LiH₃⁵⁺ as an even chain: a lower bound from the local energy, built term by term

An electron moves around these fixed nuclei, with positions (x, y, z) in bohr:
  1: charge 3 at (0, 0, −0.28)
  2: charge 1 at (0, 0, 1.12)
  3: charge 1 at (0, 0, 2.52)
  4: charge 1 at (0, 0, 3.92)
E is the ground-state energy. In atomic units, without the constant repulsion between the nuclei, H = −∇²/2 + V, where V is the sum over the nuclei of −(charge)/(distance from the nucleus). Write Δ for ∇².
A variational calculation with many Gaussians gives E ≈ −5.826 (computed). The task is to prove a lower bound without a basis set.

Terms that are alike share a coefficient, and are written as sums:
  Σ is over all the nuclei
  Σ_A is over nucleus 1
  Σ_B is over nucleus 2
  Σ_C is over nucleus 3
  Σ_D is over nucleus 4
  Σ_K is over the pair (1, 2), 1.4 apart
  Σ_L is over the pair (2, 3), 1.4 apart
  Σ_M is over the pair (3, 4), 1.4 apart
Inside a sum, a is the electron's distance from the first nucleus and b from the second. So |∇a| = 1 and Δa = 2/a, and c = ∇a·∇b is the cosine of the angle between the directions to the two nuclei. Also r² = x² + y² + z².

The local energy of φ = exp(−S) is
  W = Hφ/φ = V + ΔS/2 − |∇S|²/2.
For any state ψ, integration by parts gives ⟨ψ|H − W|ψ⟩ = ∫|∇ψ − ψ∇φ/φ|²/2 ≥ 0, so E ≥ inf W (Barta's inequality). Here S must be finite inside the region. It may have cusps, but no kink across a surface, which would add a delta function to W. W is concave in the coefficients of S, so optimizing them is a convex problem with one constraint for each configuration, and only a few constraints are active. Adding a multiple of f to S changes W at the rate Δf/2 − ∇S·∇f. It can raise the best bound by at most its coefficient times the sum of these rates, weighted by the active constraints' Lagrange multipliers. Limits are for ε → 0⁺. Where W diverges, the constraint is that its leading coefficient is not negative, and the rates are those of that coefficient. The rates use the printed coefficients. Multipliers and optimized values are only computed. The multipliers add up to 1, apart from those where W diverges, and negligible ones are left out. “Proved” means that W ≥ the bound was verified for all configurations by interval arithmetic on boxes, with 1/r as a coordinate far away, and with each pole bounded through its coefficient. Proved bounds are rounded down, and the gaps and their percentages come from the bounds and E as printed.

Start with S = α Σ_A(a) + β Σ_B(a) + γ Σ_C(a) + δ Σ_D(a), a product of orbitals on all the nuclei. W's poles at the nuclei must not be negative, so α ≥ 3, β ≥ 1, γ ≥ 1 and δ ≥ 1. But far away all the ∇a are parallel, so |∇S|² tends to at least 36, and the best bound is only −18. S needs each cusp only near its own nucleus.

Each new term comes from a scan of simple ones, with additive constants sized from the variational calculation. Every candidate in turn is added, with all the coefficients roughly optimized, and one is picked by how close its bound comes to the computed E, with a penalty for a long formula. The other candidates shown are sampled afterwards, favouring those that gain, but leaving out any that beat it or nearly tie. Pairs of the candidates shown are tried too, though some may be skipped. A pair is kept only if it looks clearly better than those tried that include the term picked and have no tiny coefficient. The search also tries dropping a term that it added earlier, or changing any additive constant in it. These tries are reported only when they are adopted.

Round 1. About 280 candidates are tried for a term ηf, including these:
  f = ln(Σ_A(exp(−4a)) + Σ_B(exp(−4a)) + 1.5 Σ_C(exp(−4a)) + Σ_D(exp(−4a))).
  f = ln(10 Σ_A(exp(−1.5a)) + Σ_B(exp(−1.5a)) + Σ_C(exp(−1.5a)) + Σ_D(exp(−1.5a))).
  f = Σ_M(ab/(0.1 + a + b)), Δf = Σ_M(2a/(b(0.1 + a + b)) + 2b/(a(0.1 + a + b)) + 2c/(0.1 + a + b) − 2a(2 + c)/(0.1 + a + b)² − 2b(2 + c)/(0.1 + a + b)² + 4ab(1 + c)/(0.1 + a + b)³).
  f = Σ_C(√(0.5 + a²)), Δf = Σ_C(3/√(0.5 + a²) − a²/((0.5 + a²)√(0.5 + a²))).
With all the coefficients optimized again:
  f | best η | bound
  ln(Σ_A(exp(−4a)) + Σ_B(exp(−4a)) + 1.5 Σ_C(exp(−4a)) + Σ_D(exp(−4a))) | −0.26 | −6.22
  ln(10 Σ_A(exp(−1.5a)) + Σ_B(exp(−1.5a)) + Σ_C(exp(−1.5a)) + Σ_D(exp(−1.5a))) | −2.0 | −5.88
  Σ_M(ab/(0.1 + a + b)) | 6.8 | −11.08
  Σ_C(√(0.5 + a²)) | −12 | −7.90
Keep ln(10 Σ_A(exp(−1.5a)) + Σ_B(exp(−1.5a)) + Σ_C(exp(−1.5a)) + Σ_D(exp(−1.5a))), so that S = α Σ_A(a) + β Σ_B(a) + γ Σ_C(a) + δ Σ_D(a) + η ln(10 Σ_A(exp(−1.5a)) + Σ_B(exp(−1.5a)) + Σ_C(exp(−1.5a)) + Σ_D(exp(−1.5a))).
With η = −2, δ = −0.7, γ = 0.95, β = −0.196 and α = 0.06, E ≥ −5.884 is proved, which leaves a gap of 0.058 to the computed E.
At the optimum, the active constraints are:
  (1) (0.52, 0, −0.01), 0.59 from nucleus 1: multiplier 0.59
  (2) (0, 0, −0.45), 0.17 from nucleus 1: multiplier 0.31
  (3) (0, 0, 0.26), 0.54 from nucleus 1: multiplier 0.09
  (4) (2.05, 0, 1.1), 2.1 from nucleus 2: multiplier 0.01

Round 2. About 280 candidates are tried for a term ζf, including these:
  f = Σ_K(a/(1 + b)), Δf = Σ_K(2/(a(1 + b)) − 2a/(b(1 + b)²) − 2c/(1 + b)² + 2a/(1 + b)³).
  f = Σ_K(a/(0.1 + b)), Δf = Σ_K(2/(a(0.1 + b)) − 2a/(b(0.1 + b)²) − 2c/(0.1 + b)² + 2a/(0.1 + b)³).
  f = Σ_K(a/(a + b)), Δf = Σ_K(2/(a(a + b)) − 2(2 + c)/(a + b)² − 2a/(b(a + b)²) + 4a(1 + c)/(a + b)³).
Two more from the sample are left out, because their weighted sums of rates are unreliable.
With all the coefficients optimized again:
  f | rates at (1), (2), (3), (4) | weighted sum | best ζ | bound
  Σ_K(a/(1 + b)) | −0.57, 1.0, −0.62, −0.23 | −0.084 | −0.39 | −5.852
  Σ_K(a/(0.1 + b)) | −0.88, 1.5, −1.3, 0.10 | −0.17 | −0.093 | −5.867
  Σ_K(a/(a + b)) | −0.68, 1.0, −1.4, 0.027 | −0.22 | −0.11 | −5.862
Keep Σ_K(a/(1 + b)), so that S = α Σ_A(a) + β Σ_B(a) + γ Σ_C(a) + δ Σ_D(a) + η ln(10 Σ_A(exp(−1.5a)) + Σ_B(exp(−1.5a)) + Σ_C(exp(−1.5a)) + Σ_D(exp(−1.5a))) + ζ Σ_K(a/(1 + b)).
With ζ = −0.4, η = −1.5, δ = 0.3, γ = −0.33, β = 0.084 and α = 0.956, E ≥ −5.854 is proved, which leaves a gap of 0.028.
At the optimum, the active constraints are:
  (1) (0, 0, −0.52), 0.24 from nucleus 1: multiplier 0.4
  (2) (0.17, 0, 0.01), 0.34 from nucleus 1: multiplier 0.38
  (3) (1.09, 0, 0.43), 1.3 from nuclei 1 and 2: multiplier 0.22

Round 3. About 280 candidates are tried for a term κf, including these:
  f = Σ_K(ln(a² + b²)), Δf = Σ_K(12/(a² + b²) − 4a²/(a² + b²)² − 4b²/(a² + b²)² − 8abc/(a² + b²)²).
  f = Σ_B(1/(0.05 + a²)), Δf = Σ_B(8a²/(0.05 + a²)³ − 6/(0.05 + a²)²).
  f = ln(Σ(1/(1 + a²))), for which, with m for the sum, ∇m = Σ((−2a/(1 + a²)²)∇a), Δm = Σ(8a²/(1 + a²)³ − 6/(1 + a²)²) and Δf = Δm/m − |∇m|²/m².
  f = Σ_L((a − b)²), Δf = Σ_L(12 − 4a/b − 4b/a − 4c).
With all the coefficients optimized again:
  f | rates at (1), (2), (3) | weighted sum | best κ | bound
  Σ_K(ln(a² + b²)) | −3.0, 5.6, −2.5 | 0.38 | 0.053 | −5.8372
  Σ_B(1/(0.05 + a²)) | 1.49, −2.28, 1.64 | 0.090 | 0.0060 | −5.8517
  ln(Σ(1/(1 + a²))) | −0.26, −1.3, 1.3 | −0.31 | −0.025 | −5.8460
  Σ_L((a − b)²) | −0.79, −0.95, 2.6 | −0.11 | −0.19 | −5.8430
Keep Σ_K(ln(a² + b²)), so that S = α Σ_A(a) + β Σ_B(a) + γ Σ_C(a) + δ Σ_D(a) + η ln(10 Σ_A(exp(−1.5a)) + Σ_B(exp(−1.5a)) + Σ_C(exp(−1.5a)) + Σ_D(exp(−1.5a))) + ζ Σ_K(a/(1 + b)) + κ Σ_K(ln(a² + b²)).
With κ = 0.053, ζ = −0.55, η = −1.07, δ = −0.08, γ = 0.31, β = −0.248 and α = 1.6483, E ≥ −5.8375 is proved, which leaves a gap of 0.012.
At the optimum, the active constraints are:
  (1) (0.59, 0, 0.13), 0.72 from nucleus 1: multiplier 0.39
  (2) (0, 0, −0.59), 0.31 from nucleus 1: multiplier 0.38
  (3) (0, 0, −0.13), 0.15 from nucleus 1: multiplier 0.18
  (4) (1.95, 0, 0.79), 2.0 from nucleus 2: multiplier 0.04
  (5) (0, 0, 0.55), 0.57 from nucleus 2: multiplier 0.01

Round 4. About 280 candidates are tried for a term νf, including these:
  f = Σ_B(1/(0.05 + a²)).
  f = Σ_A(ln(0.5 + a²)), Δf = Σ_A(6/(0.5 + a²) − 4a²/(0.5 + a²)²).
  f = z²/(0.5 + r²), Δf = 2/(0.5 + r²) − 14z²/(0.5 + r²)² + 8r²z²/(0.5 + r²)³.
  f = z²/(0.05 + r²), Δf = 2/(0.05 + r²) − 14z²/(0.05 + r²)² + 8r²z²/(0.05 + r²)³.
With all the coefficients optimized again:
  f | rates at (1), (2), (3), (4), (5) | weighted sum | best ν | bound
  Σ_B(1/(0.05 + a²)) | 0.46, 1.3, −2.4, 0.71, −15 | 0.12 | no gain (meaning under about 1% of what is left to gain)
  Σ_A(ln(0.5 + a²)) | −2.1, 1.2, 3.9, −2.3, −1.7 | 0.23 | 0.0033 | −5.8368
  z²/(0.5 + r²) | 0.67, −4.0, 2.9, 0.080, −3.3 | −0.77 | −0.0070 | −5.8345
  z²/(0.05 + r²) | 1.5, −6.3, 0.66, 0.13, −6.9 | −1.8 | −0.00047 | −5.8366
Keep z²/(0.5 + r²), so that S = α Σ_A(a) + β Σ_B(a) + γ Σ_C(a) + δ Σ_D(a) + η ln(10 Σ_A(exp(−1.5a)) + Σ_B(exp(−1.5a)) + Σ_C(exp(−1.5a)) + Σ_D(exp(−1.5a))) + ζ Σ_K(a/(1 + b)) + κ Σ_K(ln(a² + b²)) + νz²/(0.5 + r²).
With ν = −0.007, κ = 0.05, ζ = −0.53, η = −1.01, δ = 0.01, γ = 0.207, β = −0.2226 and α = 1.7285, E ≥ −5.8349 is proved, which leaves a gap of 0.0089.

In all, S = 1.7285 Σ_A(a) − 0.2226 Σ_B(a) + 0.207 Σ_C(a) + 0.01 Σ_D(a) − 1.01 ln(10 Σ_A(exp(−1.5a)) + Σ_B(exp(−1.5a)) + Σ_C(exp(−1.5a)) + Σ_D(exp(−1.5a))) − 0.53 Σ_K(a/(1 + b)) + 0.05 Σ_K(ln(a² + b²)) − 0.007z²/(0.5 + r²)
gives E ≥ −5.8349. The gap is 0.15% of the binding energy, −E.